OH⁸⁺ at a bond length of 0.8, lowest π state: a short moment bootstrap, with its complete proof

An electron moves around two fixed nuclei on the z axis: A, of charge 8, at z = −0.4, and B, of charge 1, at z = 0.4. Its distances are a from A and b from B. E is the lowest level with angular momentum 1 about the z axis. In atomic units, without the constant Coulomb energy between A and B,
  H = −∇²/2 + V, with V = −8/a − 1/b.
A large variational calculation gives a computed E, which guides the searches but is not used in the proofs. The task is to bound E from both sides without a basis set, by a proof that can be checked by hand.

Use the prolate spheroidal coordinates λ = 5(a + b)/4 and μ = 5(a − b)/4, and let p = λ² − μ², so that λ ≥ 1, −1 ≤ μ ≤ 1 and V = 35μ/(2p) − 45λ/(2p). The lowest state is unique and has no nodes beyond those that its symmetry forces, so it is χ times a function of λ and μ, where χ = x + iy. As ∇²χ = 0, ∇²(χf) = χΔf, where Δf = ∇²f + 2∇χ·∇f/χ. Then
  |∇λ|² = 25(λ² − 1)/(4p), |∇μ|² = 25(1 − μ²)/(4p), ∇λ·∇μ = 0, Δλ = 25λ/p, Δμ = −25μ/p.

Let ψ be the lowest state, ⟨X⟩ the mean of X with weight |ψ|², and g = ∇ ln(ψ/χ). For any function f, ⟨f(H − E)⟩ = 0, which after integrating by parts reads
  ⟨f|g|²/2 + f(V − E) − Δf/4⟩ = 0.
For any vector field Y, integrating by parts gives
  ⟨Y·g + div Y/2⟩ = 0,
where div includes the weight |χ|², so that div(h∇v) = ∇h·∇v + hΔv. Here Y and ∇f must stay bounded near the charges, have no jumps, and grow at most like a power, so that no boundary term is left. The bootstrap keeps a few of these identities, forgets that they come from a wave function, and allows any probability distribution of the configuration and of g that satisfies them. The bound is the lowest energy of any allowed distribution. An identity that this distribution already satisfies can't improve it alone. One that it violates may not either, if other distributions tie with it. To prove a bound, add the identities with multipliers, so that f and Y become sums. Completing the square in g gives
  ⟨f(V − E) − Δf/4 + div Y/2 − |Y|²/(2f)⟩ ≤ 0, provided that f ≥ 0.
So if the function in these brackets is nowhere negative with E₀ in place of E, then (E − E₀)⟨f⟩ ≥ 0, and E ≥ E₀. “Proved” means that this was verified rigorously for all configurations by Bernstein subdivision. Proved bounds are rounded outwards, the window comes from the printed bounds, and its percentage is rounded up. Limits are for ε → 0⁺, and a vanishing probability can still add to a mean that is large there. The distributions are rounded, so they meet even the kept identities only to within about 3% of their terms.

Each round scans a list of 9 simple identities for single additions, taking each f with its matching Y. It also looks for groups, by adding all the identities up to some degree and, if they gain, dropping the least useful in turn. It sets aside additions that gain too little, are numerically doubtful, or would bring more than 6 new identities or 9 in all. Of the rest it keeps the one with the largest estimate of ln(old gap/new gap)/(n + 1), even if another has a better bound. Here n is the number of identities added, and the gap is to the computed E. Any other additions shown are picked afterwards, and only if their bounds are worse and don't nearly tie. The tests on the distributions also come afterwards, and play no part in the choice.

Start with (1) and (2):
  (1) f = 1: ⟨|g|²⟩/2 + 35⟨μ/p⟩/2 − 45⟨λ/p⟩/2 − E = 0.
  (2) Y = ∇λ: ⟨∇λ·g⟩ + 25⟨λ/p⟩/2 = 0.
With f = 1 and Y = 3.2∇λ, E ≥ −32 is proved.
The allowed distribution with the lowest energy is about this one (computed), which no wave function has:
  probability 1 at λ = 1/ε + 1, μ = 0 (far away, in the midplane), with g = −3.2∇λ
  probability 3.2ε at λ = 1, μ = ε − 1 (at A), with g = −3.2∇λ

Round 1. Some of the candidate identities, tested on this distribution with E = −32:
  (3) Y = ∇μ: ⟨∇μ·g⟩ − 25⟨μ/p⟩/2 = 0.
    Here the left side is 0 + 20.0 ≈ 20.0.
  (4) Y = μ∇μ: ⟨μ∇μ·g⟩ + 25⟨1/p⟩/8 − 125⟨μ²/p⟩/8 = 0.
    Here the left side is 0 + 5.0 − 25.0 ≈ −20.0.
  (5) f = μ: ⟨μ|g|²⟩/2 + 25⟨μ/p⟩/4 − 45⟨λμ/p⟩/2 + 35⟨μ²/p⟩/2 − E⟨μ⟩ = 0.
    Here the left side is 0 − 10.0 + 36.0 + 28.0 + 0 ≈ 54.0.
  (6) Y = μ∇λ: ⟨μ∇λ·g⟩ + 25⟨λμ/p⟩/2 = 0.
    Here the left side is 0 − 20.0 ≈ −20.0.
Adding identities to those kept so far would give (computed):
  (3): E ≥ −10.1
  (4): E ≥ −11.2
  (3) and (4): E ≥ −9.2
  (5) and (6): E ≥ −27.6
  (6): no gain (meaning under about 1% of what is left to gain)
Keep (3) and (4). The optimum is near f = 1 and Y = 1.67∇λ + (1.42 − 0.168μ)∇μ.
The search goes on, and adds identities in one more round. A short proof is then sought for each round in turn, from the last back, and this is the latest round that gives one. The best bound proved along the way, by Bernstein subdivision, is E ≥ −9.151, with f = 1 + 0.037μ² and Y = (1.67 + 0.06μ²)∇λ + (1.452 − 0.125μ)∇μ.

For a short proof, settle for E₀ = −9.22. Try larger and larger scales for the multipliers, rounding them to whole numbers one at a time and optimizing the rest again. The shortest proof found has f = 40 and Y = 67∇λ + (57 − 7μ)∇μ. Then
  Δf = 0
  div Y = −25(7 − 268λ + 228μ − 35μ²)/(4p)
  |Y|² = 112225(λ² − 1)/(4p) + 25(1 − μ²)(57 − 7μ)²/(4p)
  U = f(V − E₀) − Δf/4 + div Y/2 = 0.025(14752p − 125(7 + 20λ + 4μ − 35μ²))/p
No term of f is negative, so it remains to show that 2fU ≥ |Y|². Multiply by D = 20(λ² − μ²), which is positive:
  2DU = −875 − 2500λ − 500μ + 14752λ² − 10377μ²
  D|Y|² = −155000 − 99750μ + 561125λ² − 400000μ² + 99750μ³ − 6125μ⁴
  N = D(2fU − |Y|²) = 120000 − 100000λ + 79750μ + 28955λ² − 15080μ² − 99750μ³ + 6125μ⁴
N/(Df²) is lowest near λ = 1.8, μ = −0.55, so try simple squares, including some that are small there, along with factors that can't be negative in any configuration, and choose among them by linear programming:
  N = 2000(1 − μ)(4 + 7μ)² + 2633(5 − 3λ)² + 10505(2 − λ)²/2 + 665(1 − μ²)² + 125(1 − μ)³(3 + 5μ²)/2 + 625(1 + μ)(1 − μ²)²/2 + 11λ²/2 + 4210μ⁴
In the final forms, every term is a product of squares and of factors that are nonnegative in the allowed ranges, so N ≥ 0 everywhere, and E ≥ −9.22.

For an upper bound, try ψ = χP exp(−S), with S = αλ and P a polynomial. With the parameters optimized (computed), a constant polynomial gives −7.349. Add up to three more terms, one at a time, for as long as each closes at least 5% of the gap to the computed E and leaves the working short.
For the first of them, 10 candidates are tried. The best, and a few of those that do clearly worse, would give:
  μ: −8.691
  μ⁴: −7.368
  λ²μ²: −7.361
  μ²: −7.375
  λ: −7.351
Keep μ.
The other nine are tried for the next term, and are listed in the same way:
  λ²μ²: −8.890
  λμ²: −9.002
  λμ: −8.691
  λ³: −8.691
  μ²: −9.047
Keep μ².
The other eight are tried for the next term, and are listed in the same way:
  μ³: −9.091
  λ²: −9.047
  λ³: −9.048
Keep μ³.

Take S = 5λ/3 and P = 6 − 9μ + 8μ² − 4μ³. By the variational principle E ≤ ⟨WP² + |∇P|²/2⟩/⟨P²⟩, where ⟨X⟩ is now the mean of X with weight |χ|² exp(−2S). Here
  W = V + ΔS/2 − |∇S|²/2 = 5(125 − 24λ + 252μ − 125λ²)/(72p)
  P² = 36 − 108μ + 177μ² − 192μ³ + 136μ⁴ − 64μ⁵ + 16μ⁶
  |∇P|²/2 = 25(81 − 288μ + 391μ² − 96μ³ − 328μ⁴ + 384μ⁵ − 144μ⁶)/(8p)
The volume element times |χ|² is proportional to (1 − μ²)(λ² − 1)(λ² − μ²), with μ from −1 to 1 and λ from 1 to ∞. Every integrand is then a polynomial times exp(−kλ), and the integrals Aₙ of λⁿ exp(−kλ) obey Aₙ = A₀ + nAₙ₋₁/k.
With the exact means, ⟨P²⟩ ≈ 79.335 and ⟨WP² + |∇P|²/2⟩ ≈ −721.26, which proves E ≤ −9.091.

Together, −9.22 ≤ E ≤ −9.091, a window of 0.129. The continuum for this symmetry starts at 0, so the state is bound, and the window is at most 1.5% of its binding energy.